Temple and Schur bounds for Ni₂Fe₂ as a butterfly

Sites 1, 2 are Ni²⁺ (s = 1); sites 3, 4 are Fe³⁺ (s = 5/2). H = Σ J Sᵢ·Sⱼ over 5 bonds (model values, cm⁻¹):
J = 24 on 1–2
J = 12 on 2–3
J = 10 on 1–3, 1–4, 2–4
Bound E(S), the lowest energy of total spin S, and find the ground state's spin.

Bounds are rounded outwards (lower ones down, upper ones up), and the squared elements w and the terms of Schur's sum are rounded up. Errors and differences come from the printed numbers.

With S(…) summing spins, H is H₀ = 24 S₁·S₂ + 10 S(1,2)·S(3,4) plus V = 2 S₂·S₃. If S(1,2) and S(3,4) have spins a and b, H₀ has Kambe's levels ε = 7 a(a+1) − 5 b(b+1) + 5 S(S+1) − 48. Also 2 S₂·S₃ ≥ −2×1×(5/2 + 1) = −7.

By Weyl, a sector's nth level is at least its nth ε − 7; ρ is this bound for n = 2. Its first Kambe state has ⟨H⟩ = η ≥ E, where each bond of V adds J × projection factors × the dot product of the groups it joins. V's squared elements w to other states follow from 6j symbols, and only nonzero ones are listed. Temple gives E ≥ η − Σw/(ρ − η) if η < ρ. The Schur complement gives E ≥ L if L < ρ and Σ w/(ε − 7 − L) ≤ η − L.

S = 3, 9 multiplets: (a, b) = (2, 5) at ε = −96, (1, 4) at −74, (0, 3) at −48, (2, 4) at −46, …
  η = −96 + 2×(1/2)×(1/2)×(−12) = −102, and ρ = −81.
  To (1, 4) at −74: w = 2²×55/72 < 3.056
  To (2, 4) at −46: w = 2²×11/24 < 1.834
  Temple: E ≥ −102 − 4.89/21 ≥ −102.233.
  Schur: L = −102.182 works, as 3.056/21.182 + 1.834/49.182 ≤ 0.1443 + 0.0373 = 0.1816 ≤ 0.182.

S = 4, 8 multiplets: (a, b) = (1, 5) at ε = −84, (2, 5) at −56, (0, 4) at −48, (1, 4) at −34, …
  η = −84 + 2×(1/2)×(1/2)×(−6) = −87, and ρ = −63.
  To (2, 5) at −56: w = 2²×3/2 = 6
  To (0, 4) at −48: w = 2²×55/54 < 4.075
  To (1, 4) at −34: w = 2²×11/36 < 1.223
  To (2, 4) at −6: w = 2²×7/108 < 0.2593
  Temple: E ≥ −87 − 11.5573/24 ≥ −87.482.
  Schur: L = −87.402 works, as 6/24.402 + 4.075/32.402 + 1.223/46.402 + 0.2593/74.402 ≤ 0.2459 + 0.1258 + 0.0264 + 0.0035 = 0.4016 ≤ 0.402.

Diagonalization certifies −102.148460 ≤ E(3) ≤ −102.148459. Errors from that upper end, relative to η − E ≈ −102 + 102.148459 = 0.148459, with Schur and Ritz keeping the lowest Kambe states exactly:
  Weyl: ≥ −103 (574%)
  Temple: ≥ −102.233 (57%)
  1 state: ≥ −102.182 (23%), ≤ −102 (100%)
  2 states: ≥ −102.1505 (1.4%), ≤ −102.119 (20%)
  3 states: ≥ −102.1504 (1.3%), ≤ −102.119 (20%)
  5 states: ≥ −102.148461 (<0.01%), ≤ −102.148458 (<0.01%)
Second-order perturbation theory, −102 − 3.056/22 − 1.834/50 ≈ −102.176, is too low by 19% of η − E.

For other spins Weyl gives E(2) ≥ −83 from (2, 4), E(1) ≥ −63 from (2, 3), E(0) ≥ −55 from (0, 0), and no less for the rest. So S = 3 is lowest, by between −87.402 + 102.148459 = 14.746459 and −87 + 102.14846 = 15.14846 cm⁻¹.